Is the ground state in a magnetic field rotationally symmetric?

(a) A particle in the plane has H = −∇² − BL + B²r²/4 + v, with L its angular momentum, B = 10 and v = r/4 + 4/r². Let E(m) be its lowest energy with L = m. Without a field the ground state has m = 0. Prove or refute that it still has.
(b) As in (a), with v = 2r + 4/r².

Bounds are rounded outwards (lower ones down, upper ones up). Differences and percentages come from the rounded numbers as printed.

(a) For ψ = rᵐe^(imθ)f(r) with m ≥ 0, f is a radial function in 2m + 2 dimensions with V = v + B²r²/4 − mB, and E(−m) = E(m) + 2mB.

For m = 5, V = 25r² + r/4 − 50 + 4/r². Take f = φ = r⁵ e^(−10r), so that f′/φ = 5/r − 10. Averaging over the normalized φ², ⟨rⁿ⁺¹⟩/⟨rⁿ⟩ = (n + 22)/20, so ⟨1/r²⟩ = 20/21, ⟨1/r⟩ = 20/21, ⟨r⟩ = 11/10 and ⟨r²⟩ = 253/200. Then
  kinetic = ⟨100 − 100/r + 25/r²⟩ = 100 − 2000/21 + 500/21 = 200/7
  potential = ⟨25r² + r/4 − 50 + 4/r²⟩ = 253/8 + 11/40 − 50 + 80/21 = −3001/210
and E(5) ≤ 200/7 − 3001/210 = 2999/210 < 14.29.

For m = 0, V = 25r² + r/4 + 4/r². For real W(r), integrating ‖ψ′ + Wψ‖² by parts gives H = A†A + U, with A = d/dr + W and U = V + div W − W², where div W = W′ + W/r (it is enough to treat ψ that vanish near r = 0). As A†A ≥ 0, E(0) ≥ inf U, and a number lies under U if the difference can be written with no negative term. With W = ar, U = (25 − a²)r² + r/4 + 2a + 4/r², and inf U is largest near a = 2.24. For W = 2r,
  div W = 4 and W² = 4r²
  U = 21r² + r/4 + 4 + 4/r²
  r²(U − 65/3) = 21r⁴ + r³/4 − 53r²/3 + 4 = (r − 2/3)²(21r² + 27r + 9) + 5r³/4 ≥ 0
so E(0) ≥ 65/3 > 21.66.

So the claim is false. Uncertified, the levels for m = 0 to 5 are 30.186, 22.554, 18.496, 16.289, 14.977 and 14.129. The proved E(0) − E(5) ≥ 21.66 − 14.29 = 7.37 is 46% of the numerical difference.

(b) For m = 5, V = 25r² + 2r − 50 + 4/r². Take f = φ = r⁴ e^(−9r), so that f′/φ = 4/r − 9. Averaging over the normalized φ², ⟨rⁿ⁺¹⟩/⟨rⁿ⟩ = (n + 20)/18, so ⟨1/r²⟩ = 18/19, ⟨1/r⟩ = 18/19, ⟨r⟩ = 10/9 and ⟨r²⟩ = 35/27. Then
  kinetic = ⟨81 − 72/r + 16/r²⟩ = 81 − 1296/19 + 288/19 = 531/19
  potential = ⟨25r² + 2r − 50 + 4/r²⟩ = 875/27 + 20/9 − 50 + 72/19 = −5941/513
and E(5) ≤ 531/19 − 5941/513 = 8396/513 < 16.37.

For m = 0, V = 25r² + 2r + 4/r². With W = ar, U = (25 − a²)r² + 2r + 2a + 4/r², and inf U is largest near a = 2.30. For W = 2r,
  div W = 4 and W² = 4r²
  U = 21r² + 2r + 4 + 4/r²
  r²(U − 47/2) = 21r⁴ + 2r³ − 39r²/2 + 4 = (r − 2/3)²(21r² + 30r + 3) + (49/6)(r − 4/7)² ≥ 0
so E(0) ≥ 47/2 = 23.5.

So the claim is false. Uncertified, the levels for m = 0 to 5 are 31.477, 23.900, 19.969, 17.914, 16.757 and 16.058. The proved E(0) − E(5) ≥ 23.5 − 16.37 = 7.13 is 46% of the numerical difference.